7 repelling beads joined by 10 springs

Classical beads a to g move in three dimensions. Each of the springs ab, ae, af, bc, bf, cd, cg, de, df, ef has the energy r²/2, and each of the 21 pairs of beads adds 1/r, r being their distance. Springs can cross. Enclose the lowest energy E₀.

Bounds are rounded outwards (lower ones down, upper ones up), the best c down, and energies in other dimensions up. Gaps come from the printed bounds.

For any w > 0, 1/r ≥ m(w) − wr²/2 with m = (3/2)w^(1/3), and equality at w = 1/r³. Giving each pair a weight w leaves Σ m(w) plus a quadratic form in the positions, with the matrix Ω = L − L(w), where L is the springs' graph Laplacian and L(w) that of the weights. So Ω ⪰ 0 proves E₀ ≥ Σ m(w).

Equal weights. The degrees are 3, 3, 3, 3, 3, 4, 1, and det(λ − L) = λ(λ² − 5λ + 3)(λ² − 7λ + 11)(λ² − 8λ + 14). Its lowest nonzero root, 0.6972, must cover the eigenvalue 7w of L(w), so w = 0.0996 and E₀ ≥ 14.60.

Paths. There are 10, 8, 3 pairs at graph distances D = 1, 2, 3. Try w = c/D³. By Cauchy–Schwarz a pair's r² is at most D times the sum of r² along a shortest path, so it loads each spring there by c/D², shared equally among such paths. The loads, divided by c, are
bc cd: 1 + 3/4 + (3/2)/9 = 1.9167
cg: 1 + 2/4 + 3/9 = 1.8333
ab de: 1 + (3/2)/4 + 1/9 = 1.4861
bf df: 1 + (3/2)/4 + (1/2)/9 = 1.4306
ae: 1 + 1/4 = 1.25
af ef: 1 + (1/2)/4 = 1.125
Loads up to 1 keep Ω ⪰ 0, so c ≈ 0.5217. The unrounded c gives m ≈ 1.2076, 0.6038, 0.4025 and E₀ ≥ 18.11. Testing Ω directly allows c = 0.5958, for 18.93.

Free weights. E is convex in the Gram matrix of the beads, so its minimum in 6 dimensions is easy to find, and its unrounded distances give the best w, here rounded down.
pairs | D | r | w | m
ab de | 1 | 1.202 | 0.575 | 1.2473
ae | 1 | 1.159 | 0.642 | 1.2940
af ef | 1 | 0.977 | 1.07 | 1.5342
bc cd | 1 | 1.327 | 0.427 | 1.1295
bf df | 1 | 1.097 | 0.758 | 1.3677
cg | 1 | 1.237 | 0.528 | 1.2124
ac ce | 2 | 2.321 | 0.0799 | 0.6461
ad be | 2 | 1.797 | 0.172 | 0.8342
bd | 2 | 1.539 | 0.274 | 0.9743
bg dg | 2 | 2.443 | 0.0686 | 0.6140
cf | 2 | 1.818 | 0.166 | 0.8244
ag eg | 3 | 3.525 | 0.0228 | 0.4253
fg | 3 | 3.041 | 0.0355 | 0.4930
Ω has the diagonal 0.438, 0.725, 1.292, 0.725, 0.438, 0.143, 0.254, and exact elimination finds only the positive pivots 0.438, 0.313, 0.494, 0.02, 0.004, 0.0007. So E₀ ≥ 20.3947. Weights of 14 digits (<0.01 s) give 20.402460, and with the best of 150 descents in 3D,
20.402460 ≤ E₀ ≤ 20.402461.

Relative to the upper bound, the gap is 28% with equal weights, 11% with paths, 7.2% with the best c and under 0.0001% with free weights. The relaxed optimum spans 3 dimensions (numerically), with Σx² = 9.66, 1.86, 0.272 along its principal axes. The best energies found in 1D (23.5205) and in 2D (20.4706) obey the same bound.